Counting the bound states of the well e^(−r) − e^(−5r)/2

In the continuum in three dimensions, H = −∇² + V(r) (ħ = 1, mass ½), with V(r) = −120(e^(−r) − e^(−5r)/2). For E = 0, −10 and −30, limit the number N(ℓ) of levels below E with angular momentum ℓ, and the total Σ(2ℓ + 1)N(ℓ).

Limits and their constants are rounded outwards to the digits shown (lower ones down, upper ones up), before being turned into whole counts. The tables' limits and the percentages come from the printed numbers.

In t = ln r, N(ℓ) counts the levels of −d²/dt² − q below −λ², where λ = ℓ + ½ and q = r²(E − V). At E = 0, q = 60r²(2 − e^(−4r))e^(−r), which peaks at r ≈ 2.0. As q ≤ 64.96 ≤ 8.5², only ℓ ≤ 7 can count (Hardy). Each nodal interval needs its own share of ∫q₊^p dt, where q₊ = max(q, 0) (Bargmann for p = 1, otherwise Glaser–Martin–Grosse–Thirring):
∫q₊ dt = 588/5 = 117.6, times 1/2, gives N ≤ 58.80/λ
∫q₊² dt = 400162/75 ≈ 5335.5, times 3/16, gives N ≤ 1001/λ³
∫q₊⁴ dt ≈ 1.5826×10⁷, times 945/8192, gives N ≤ 1826000/λ⁷
Solvable wells in t, with y ∝ r^b, give both limits. Pöschl and Teller's c + Ay/(1 + y)² has ⌈(√(A + b²/4) − 2√(λ² − c))/b − ½⌉ levels. A negative count means none. Interval arithmetic proves:
(a) Aimed at ℓ = 5, y = (r/1.9)^(5/4) allows q ≥ −86.8 + 600y/(1 + y)², so N ≥ ⌈19.102 − 8√(λ² + 86.8)/5⌉.
(b) Aimed at ℓ = 0, y = (r/1.5)² allows q ≥ −4.82 + 224y/(1 + y)², so N ≥ ⌈7.000 − √(λ² + 4.82)⌉.
(c) Aimed at ℓ = 5, y = (r/1.9)² allows q ≤ 1.25 + 260y/(1 + y)², so N ≤ ⌈7.578 − √(λ² − 1.25)⌉ for λ² > 1.25.
(d) Aimed at ℓ = 0, y = (r/1.8)² allows q ≤ 284y/(1 + y)², so N ≤ ⌈7.941 − λ⌉.
The table has the three integral limits that depend on λ, which are to be rounded down, and the lettered ones, which are to be rounded up. Then come the range that all the limits prove, and the true N from a validated node count.
ℓ | p=1 | p=2 | p=4 | (a) | (b) | (c) | (d) | proved | N
0 | 117.6 | 8010 | 234000000 | 4.17 | 4.74 | none | 7.45 | 5–8 | 7
1 | 39.2 | 297 | 107000 | 4.003 | 4.34 | 6.58 | 6.45 | 5–7 | 6
2 | 23.6 | 64.1 | 3000 | 3.66 | 3.67 | 5.35 | 5.45 | 4–6 | 5
3 | 16.8 | 23.4 | 284 | 3.17 | 2.86 | 4.27 | 4.45 | 4–5 | 4
4 | 13.1 | 10.99 | 48.9 | 2.54 | 1.99 | 3.22 | 3.45 | 3–4 | 3
5 | 10.7 | 6.02 | 11.994 | 1.79 | 1.07 | 2.20 | 2.45 | 2–3 | 2
6 | 9.05 | 3.65 | 3.73 | 0.92 | 0.13 | 1.18 | 1.45 | 1–2 | 2
7 | 7.84 | 2.38 | 1.37 | −0.04 | −0.82 | 0.17 | 0.45 | 0–1 | 1
The total, 168, is bracketed by 5 + 15 + 20 + 28 + 27 + 22 + 13 = 130 and 8 + 21 + 30 + 35 + 36 + 33 + 26 + 15 = 204. For ℓ ≤ 7, Bargmann alone allows 910, and all the integrals 671. Numerically, as λ rises from ½, N drops at λ ≈ 0.541, 1.940, 3.198, 4.367, 5.475, 6.538 and 7.566. These have Σλ ≈ 29.625 and Σλ³ ≈ 1000.1, which are 50% and 99.9% of their Lieb–Thirring limits, 58.80 and 1001.

At E = −10, q = 10r²(−1 + 12e^(−r) − 6e^(−5r)), which peaks at r ≈ 1.4 and vanishes at 2.48. As q ≤ 38.35 ≤ 6.5², only ℓ ≤ 5 can count. The integrals are about 51.877, 1401.5 and 1461000, so N ≤ 25.94/λ, 262.8/λ³ and 168600/λ⁷.
Morse's c + A(2y − y²) has ⌈(√A − √(λ² − c))/|b| − ½⌉ levels.
(a) Aimed at ℓ = 4, y = (r/1.4)^(5/4) allows q ≥ −7.2 + 45(2y − y²), so N ≥ ⌈4.866 − 4√(λ² + 7.2)/5⌉.
(b) Aimed at ℓ = 0, y = (r/1.5)^(3/2) allows q ≥ −0.81 + 36(2y − y²), so N ≥ ⌈3.500 − 2√(λ² + 0.81)/3⌉.
(c) Aimed at ℓ = 4, y = (r/1.3)³ allows q ≤ 9.43 + 120y/(1 + y)², so N ≤ ⌈3.186 − 2√(λ² − 9.43)/3⌉ for λ² > 9.43.
(d) Aimed at ℓ = 0, y = (r/1.1)^(5/2) allows q ≤ 0.22 + 184y/(1 + y)², so N ≤ ⌈4.949 − 4√(λ² − 0.22)/5⌉.
ℓ | p=1 | p=2 | p=4 | (a) | (b) | (c) | (d) | proved | N
0 | 51.9 | 2110 | 21600000 | 2.68 | 2.81 | none | 4.82 | 3–5 | 4
1 | 17.3 | 77.9 | 9870 | 2.40 | 2.33 | none | 3.81 | 3–4 | 3
2 | 10.4 | 16.9 | 277 | 1.93 | 1.72 | none | 2.99 | 2–3 | 3
3 | 7.42 | 6.13 | 26.3 | 1.33 | 1.09 | 2.07 | 2.18 | 2–3 | 2
4 | 5.77 | 2.89 | 4.52 | 0.67 | 0.44 | 0.994 | 1.37 | 1 | 1
5 | 4.72 | 1.58 | 1.11 | −0.03 | −0.22 | 0.15 | 0.57 | 0–1 | 1
The total, 62, is bracketed by 3 + 9 + 10 + 14 + 9 = 45 and 5 + 12 + 15 + 21 + 9 + 11 = 73.

At E = −30, q = 30r²(−1 + 4e^(−r) − 2e^(−5r)), which peaks at r ≈ 0.86 and vanishes at 1.38. As q ≤ 14.77 ≤ 4.5², only ℓ ≤ 3 can count. The integrals are about 17.203, 176.34 and 27030, so N ≤ 8.602/λ, 33.07/λ³ and 3119/λ⁷.
(a) Aimed at ℓ = 0, y = (r/0.86)^(3/2) allows q ≥ −1.46 + 15(2y − y²), so N ≥ ⌈2.081 − 2√(λ² + 1.46)/3⌉.
(b) Aimed at ℓ = 2, y = (r/0.78)⁴ allows q ≤ 3.63 + 52y/(1 + y)², so N ≤ ⌈1.371 − √(λ² − 3.63)/2⌉ for λ² > 3.63.
(c) Aimed at ℓ = 0, y = (r/0.66)³ allows q ≤ 0.16 + 80y/(1 + y)², so N ≤ ⌈2.524 − 2√(λ² − 0.16)/3⌉.
ℓ | p=1 | p=2 | p=4 | (a) | (b) | (c) | proved | N
0 | 17.3 | 265 | 400000 | 1.20 | none | 2.33 | 2–3 | 2
1 | 5.74 | 9.80 | 183 | 0.79 | none | 1.57 | 1–2 | 1
2 | 3.45 | 2.12 | 5.12 | 0.22 | 0.57 | 0.88 | 1 | 1
3 | 2.46 | 0.78 | 0.49 | −0.39 | −0.09 | 0.21 | 0 | 0
The total, 10, is bracketed by 2 + 3 + 5 = 10 and 3 + 6 + 5 = 14.